Density-matrix conditions for oxamide in the Pariser–Parr–Pople model

The molecule is C₂H₄N₂O₂, with the SMILES NC(=O)C(N)=O. Its six heavy atoms, numbered in that order, have one π orbital each, and the five bonds are 1–2–3, 4–5, 2–4 and 4–6. The Hamiltonian is H = −t Σ hᵢⱼ + Σ εᵢnᵢ + U Σ nᵢ↑nᵢ↓ + Σ Vᵢⱼ(nᵢ − zᵢ)(nⱼ − zⱼ), where hᵢⱼ = Σσ (c†ᵢσ cⱼσ + h.c.) hops along a bond. Here t = 2.4 eV and U = 11.26 eV. The site energy εᵢ is −10 eV on nitrogens 1 and 5, −4 eV on oxygens 3 and 6, and 0 elsewhere. The core charge zᵢ is 2 on atoms 1 and 5, and 1 elsewhere. The geometry is idealized as flat, with bonds of 1.4 Å and 120° angles; 1–2–4–5 is trans. The last sum has each pair of atoms once. At r Å apart, Vᵢⱼ is Ohno's form U/√(1 + (Ur/14.4)²) rounded to 0.01 eV, which at the shortest distances gives 7.59 eV at 1.40 Å, 5.25 eV at 2.425 Å and 4.68 eV at 2.80 Å.

We bound E₀, the lowest energy of this finite lattice model with eight π electrons and any spin, by minimizing ⟨H⟩ under conditions that every two-electron density matrix obeys. The dual solutions are verified in interval arithmetic.

Bounds are rounded outwards (lower ones down, upper ones up). Gaps and percentages come from the printed numbers, and those marked ≤ are rounded up.

The Hückel levels are −10.766, −10.480, −5.368, −4.703, −0.266 and 3.584 eV, so eight free electrons close a shell below a gap of 4.437 eV. The best determinant found gives E₀ ≤ −38.0436 eV and a numerical eigenvector of spin 0 over 225 determinants gives E₀ ≤ −38.4246 eV, a correlation energy of 0.3810 eV.

Averaged over spin rotations and the symmetry (1↔5, 2↔4, 3↔6), the one- and two-electron density matrices have 201 distinct entries, which fix ⟨H⟩ and are tied by ⟨Σnᵢ⟩ = 8 and ⟨c†c(Σnᵢ − 8)⟩ = 0. Condition D asks for ⟨A†A⟩ ≥ 0 for every combination A of products cc, which gives blocks of 21 singlet and 15 triplet pairs. Alone, it lets all 28 electron pairs take the ground state of two electrons with the one-body terms divided by 7, after the products of charges are expanded. That energy is at least −8.1802 eV for a singlet and −8.1767 eV for a triplet, so E₀ ≥ 142.7 + 28×(−8.1802) = −86.3456 eV. This puts 3.90 electrons in one orbital.

Q does the same for c†c†, and G for c†c less a constant, with 36 charge and 36 spin operators. T1 and T2 ask for ⟨A†A + AA†⟩ ≥ 0 with A made of ccc or of c†cc, in which three-electron terms cancel; T2 has 216 spin-½ and 90 spin-3/2 operators. Symmetry splits the blocks further.

conditions | largest block | seconds | E₀ ≥ | gap/correlation energy
DQ | 12 | 0.2 | −38.717 | 77%
DG | 18 | 0.3 | −38.626 | 53%
DQG | 18 | 0.3 | −38.4380 | 3.5%
DQG + T1 | 35 | 0.7 | −38.4339 | 2.4%
DQG + T2 terms within a bond | 18 | 0.4 | −38.4380 | 3.5%
DQG + T2 terms on any two atoms | 48 | 0.6 | −38.4358 | 2.9%
DQG + T1 + T2 | 108 | 3.5 | −38.4255 | 0.24%

The optima found violate the missing conditions by these lowest eigenvalues, for A with a unit vector of coefficients over distinct products of spin orbitals.

optimum | Q (singlet, triplet) | G (charge, spin) | T1 (spin ½, 3/2) | T2 (spin ½, 3/2)
D | −2.6, −2.6 | −11, −12 | −2.8, −2.8 | −12, −12
DQ | imposed | −0.088, −0.020 | −0.046, −0.012 | −0.10, −0.055
DG | −0.036, −0.0075 | imposed | −0.024, −0.0095 | −0.044, −0.023
DQG | imposed | imposed | −0.00099, −0.00024 | −0.0019, −0.0015
DQG + T1 | imposed | imposed | imposed | −0.00084, −0.00084

Taking one block out of DQG lowers its unrounded bound (in eV) by 0.221 for G's charge block, 0.140 for Q's singlets, 0.046 for G's spin block, 0.013 for Q's triplets and 0.003 for D's singlets, and by under 0.001 for D's triplets. Some of the uncertified optimal moments compare with the symmetry-averaged trial state's as follows.

moment | DQ | DQG | all five | trial state
⟨n₁⟩ | 1.565 | 1.580 | 1.581 | 1.581
⟨n₂⟩ | 0.832 | 0.798 | 0.796 | 0.796
⟨n₃⟩ | 1.603 | 1.622 | 1.623 | 1.623
⟨n₁↑n₁↓⟩ | 0.579 | 0.597 | 0.599 | 0.599
⟨n₂↑n₂↓⟩ | 0.131 | 0.136 | 0.138 | 0.138
⟨n₃↑n₃↓⟩ | 0.614 | 0.635 | 0.636 | 0.637
⟨h₁₂⟩ | 1.301 | 1.329 | 1.332 | 1.332
⟨h₂₃⟩ | 1.247 | 1.270 | 1.272 | 1.272
⟨h₂₄⟩ | 0.556 | 0.527 | 0.521 | 0.521
⟨S₁·S₂⟩ | −0.205 | −0.194 | −0.193 | −0.193
⟨S₂·S₃⟩ | −0.183 | −0.171 | −0.170 | −0.170
⟨S₂·S₄⟩ | −0.063 | −0.036 | −0.032 | −0.032
natural occupation 3 | 1.964 | 1.980 | 1.980 | 1.980
natural occupation 4 | 1.952 | 1.969 | 1.970 | 1.971
natural occupation 5 | 0.103 | 0.048 | 0.045 | 0.045
natural occupation 6 | 0.025 | 0.019 | 0.018 | 0.018

As the electron number N varies, the first three rungs give these lower bounds.

N | best determinant | trial spin | E₀ ≤ | DQ | DG | DQG | last gap/correlation energy
6 | −34.073 | 0 | −34.623 | −40.300 | −34.863 | −34.813 | 35%
7 | −38.062 | 1/2 | −38.646 | −41.755 | −39.937 | −39.128 | 83%
8 | −38.0436 | 0 | −38.4246 | −38.717 | −38.626 | −38.4380 | 3.5%
9 | −28.983 | 1/2 | −29.071 | −29.190 | −29.437 | −29.093 | 25%
10 | −12.90599 | 0 | −13.24260 | −13.24261 | −13.265 | −13.24261 | ≤0.01%